Saturation field of competing exchange on the pendant-spin hyperkagome lattice, J = (0.8, −1)

Spins 1/2 sit on the infinite hyperkagome lattice with one extra site hanging from every site. Its 3D cell has twelve sites (A1 to A6, B1 to B6), and A4(0,1,0) is A4 shifted by (0,1,0) cells. Each cell's 18 bonds form two symmetry classes:
class 1, J₁ = 0.8: A1–A2, A1–A3, A1–A4, A1–A5, A2–A4(0,1,0), A2–A5, A2–A6(0,1,0), A3–A4, A3–A5(0,0,1), A3–A6(−1,0,0), A4–A6, A5–A6(−1,0,−1) (making a connected net)
class 2, J₂ = −1: A1–B1, A2–B3, A3–B5, A4–B4, A5–B2, A6–B6 (to the pendant sites, making dimers)
H = Σ J Sᵢ·Sⱼ − h Σ Sᶻᵢ counts each bond once, with ħ = 1. Bound h*, the least h at which the fully polarized state is a ground state.

Bounds are rounded outwards (lower ones down, upper ones up), and a tiny safety margin can shift even round values. Gaps come from the printed bounds.

Let p₁, p₂ average the singlet projector Π = 1/4 − S·S by class, and n average ν = 1/2 − Sᶻ. A cell's energy exceeds the polarized state's by −9.6 p₁ + 6p₂ + 12hn. Since 0 ≤ Πᵢⱼ ≤ νᵢ + νⱼ, and the antiferromagnetic couplings sum to 3.2 at A1 and 0 at B1, h* ≤ 3.2.

Give a magnon, or one flipped spin, the amplitudes u = 0, −5, 0, 0, 5, 5, 0, 1, −1, 0, 0, 1 on A1, A2, A3, A4, A5, A6, B1, B2, B3, B4, B5, B6, changing sign with each step along the third axis. A bond's Π is then (Δu)²/2, and by class Σ(Δu)² is 6 × 5² + 3 × 10² = 450 and 3 × 4² = 48. So h* ≥ (0.8 × 450 − 48)/(2 × 78) = 2.

A search for compact bound states of two, three or four magnons found none that beats one magnon.

Spread the coefficients of −9.6 p₁ + 6p₂ + 12hn over a cluster to make an operator W, perhaps with added terms whose weights cancel over equivalent places. If W ≥ 0, then summing its symmetry copies shows that no state lies below the polarized one, so h* ≤ h. Here is one of 5 clusters tried with tuned weights, the best trade-off of bound and simplicity in its size range:
I, a class-1 triangle with one of its nine neighbours: A1, A2, A5, B3
The table has the best h at which a search by Newton's method certified each, to 0.001, with the number of free weights in brackets.
cluster | sites | equal weights | tuned weights | added pair terms | added three-site terms | gap relative to 2.000 | seconds
I | 4 | 2.401 | 2.001 (2) | 2.001 (4) | 2.001 (5) | 0.050% | 0.2

At h = 2.01, number the sites of I from 1 to 4 and share out these weights evenly:
Π, class 1, total −9.6: −6.4 over 1–2, 2–3; −3.2 over 1–3
Π, class 2, total 6: 6 over 2–4
ν, A sites, total 12.06: 9.66 over 1, 3; 2.4 over 2
ν, B sites, total 12.06: 12.06 over 4
With 1 to 4 flipped spins, W's lowest levels are 0.011, 4.6, 14, 24. Interval Cholesky factorization proves W ≥ 0.011 outside the polarized state, where it vanishes, so h* ≤ 2.01. The table's 2.001 comes from a separate certificate at that h, with the weights tuned to seven decimals.

The best upper bound is the table's entry for I with tuned weights, whose certificate isn't printed. So 2.000 ≤ h* ≤ 2.001. The two sides are only 0.001 apart.